Kerr modes with pair hopping on an infinite decorated chain of three sites per cell

The a are boson annihilation operators, with no limit on the numbers n = a†a. H is the sum of h over all shifts of the site numbers by multiples of 3. Enclose the ground-state energy per cell, e₀, for
  (a) h = −8a₁†a₁ + 4a₃†a₃ + 5a₁†²a₁² + 7a₂†²a₂² + 5a₃†²a₃² − (12a₁ + 3a₂ + 3a₃ + a₃†²a₁² + a₃†²a₂² + a₄†²a₂² + a₆†²a₂² + a₅†²a₃² + h.c.)
  (b) h = 2a₁†a₁ + 2a₂†a₂ + 2a₃†a₃ + 6a₁†²a₁² + 6a₂†²a₂² + 5a₃†²a₃² − (12a₁ + 3a₂ + 6a₃ + a₃†²a₁² + a₃†²a₂² + a₄†²a₂² + a₆†²a₂² + a₅†²a₃² + h.c.)
  (c) h = −2a₃†a₃ + 7a₁†²a₁² + 5a₂†²a₂² + 5a₃†²a₃² − (6a₁ + 8a₂ + 6a₃ + a₃†²a₁² + a₃†²a₂² + a₄†²a₂² + a₆†²a₂² + a₅†²a₃² + h.c.)

Bounds are rounded outwards (lower ones down, upper ones up). Percentages come from the rounded numbers as printed.

(a) With |A|² = A†A, put each term that changes the n's into a square:
  (1/2)|a₁² − 2a₃²|² = (1/2)a₁†²a₁² + 2a₃†²a₃² − (a₃†²a₁² + h.c.)
  |a₂² − a₃²|² = a₂†²a₂² + a₃†²a₃² − (a₃†²a₂² + h.c.)
  (1/2)|2a₂² − a₄²|² = 2a₂†²a₂² + (1/2)a₄†²a₄² − (a₄†²a₂² + h.c.)
  |a₂² − a₆²|² = a₂†²a₂² + a₆†²a₆² − (a₆†²a₂² + h.c.)
  |a₃² − a₅²|² = a₃†²a₃² + a₅†²a₅² − (a₅†²a₃² + h.c.)
  2|−3 + 2a₁|² = 18 + 8a₁†a₁ − (12a₁ + h.c.)
  3|−1 + a₂|² = 3 + 3a₂†a₂ − (3a₂ + h.c.)
  (1/4)|−3 + 4a₃|² = 9/4 + 4a₃†a₃ − (3a₃ + h.c.)
Since a†²a² = n(n − 1), what is left, up to shifts, is −93/4 and a function of each whole number n:
  4n₁(n₁ − 1) − 16n₁ ≥ −24, at n₁ = 2
  2n₂(n₂ − 1) − 3n₂ ≥ −3, at n₂ = 1
  nothing on site 3
The squares are nonnegative, so adding all this gives e₀ ≥ −201/4 = −50.25.

For an upper bound, take coherent states with α = (1.5, 1, 1) in every cell, which replace each a and a† by its α. Then ⟨h⟩ = −8·2.25 + 4 + 5·5.0625 + 7 + 5 − 24·1.5 − 6 − 6 − 2·2.25 − 2 − 2·2.25 − 2 − 2 = −39.6875.

Hence −50.25 ≤ e₀ ≤ −39.6875, a gap of 27% of the trial energy's depth below the vacuum (at 0).

(b) Take
  |a₁² − a₃²|² = a₁†²a₁² + a₃†²a₃² − (a₃†²a₁² + h.c.)
  |a₂² − a₃²|² = a₂†²a₂² + a₃†²a₃² − (a₃†²a₂² + h.c.)
  |a₂² − a₄²|² = a₂†²a₂² + a₄†²a₄² − (a₄†²a₂² + h.c.)
  (1/2)|2a₂² − a₆²|² = 2a₂†²a₂² + (1/2)a₆†²a₆² − (a₆†²a₂² + h.c.)
  |a₃² − a₅²|² = a₃†²a₃² + a₅†²a₅² − (a₅†²a₃² + h.c.)
  (3/5)|−5 + 4a₁|² = 15 + (48/5)a₁†a₁ − (12a₁ + h.c.)
  3|−1 + a₂|² = 3 + 3a₂†a₂ − (3a₂ + h.c.)
  (3/10)|−5 + 4a₃|² = 15/2 + (24/5)a₃†a₃ − (6a₃ + h.c.)
What is left, up to shifts, is −51/2 and
  4n₁(n₁ − 1) − (38/5)n₁ ≥ −38/5, at n₁ = 1
  n₂(n₂ − 1) − n₂ ≥ −1, at n₂ = 1
  (3/2)n₃(n₃ − 1) − (14/5)n₃ ≥ −14/5, at n₃ = 1
So e₀ ≥ −369/10 = −36.9.

For an upper bound, take coherent states with α = (1, 1, 1) in every cell. Then ⟨h⟩ = 2 + 2 + 2 + 6 + 6 + 5 − 24 − 6 − 12 − 2 − 2 − 2 − 2 − 2 = −29.

Hence −36.9 ≤ e₀ ≤ −29, a gap of 27% of the trial energy's depth below the vacuum (at 0).

(c) Take
  (1/2)|2a₁² − a₃²|² = 2a₁†²a₁² + (1/2)a₃†²a₃² − (a₃†²a₁² + h.c.)
  |a₂² − a₃²|² = a₂†²a₂² + a₃†²a₃² − (a₃†²a₂² + h.c.)
  (1/2)|a₂² − 2a₄²|² = (1/2)a₂†²a₂² + 2a₄†²a₄² − (a₄†²a₂² + h.c.)
  |a₂² − a₆²|² = a₂†²a₂² + a₆†²a₆² − (a₆†²a₂² + h.c.)
  |a₃² − a₅²|² = a₃†²a₃² + a₅†²a₅² − (a₅†²a₃² + h.c.)
  6|−1 + a₁|² = 6 + 6a₁†a₁ − (6a₁ + h.c.)
  (4/3)|−3 + 2a₂|² = 12 + (16/3)a₂†a₂ − (8a₂ + h.c.)
  |−3 + 2a₃|² = 9 + 4a₃†a₃ − (6a₃ + h.c.)
What is left, up to shifts, is −27 and
  3n₁(n₁ − 1) − 6n₁ ≥ −6, at n₁ = 1
  (3/2)n₂(n₂ − 1) − (16/3)n₂ ≥ −23/3, at n₂ = 2
  (3/2)n₃(n₃ − 1) − 6n₃ ≥ −9, at n₃ = 2
So e₀ ≥ −149/3 ≥ −49.6667.

For an upper bound, take coherent states with α = (1, 1.5, 1.5) in every cell. Then ⟨h⟩ = −2·2.25 + 7 + 5·5.0625 + 5·5.0625 − 12 − 16·1.5 − 12·1.5 − 2·2.25 − 2·5.0625 − 2·2.25 − 2·5.0625 − 2·5.0625 = −40.25.

Hence −49.6667 ≤ e₀ ≤ −40.25, a gap of 23% of the trial energy's depth below the vacuum (at 0).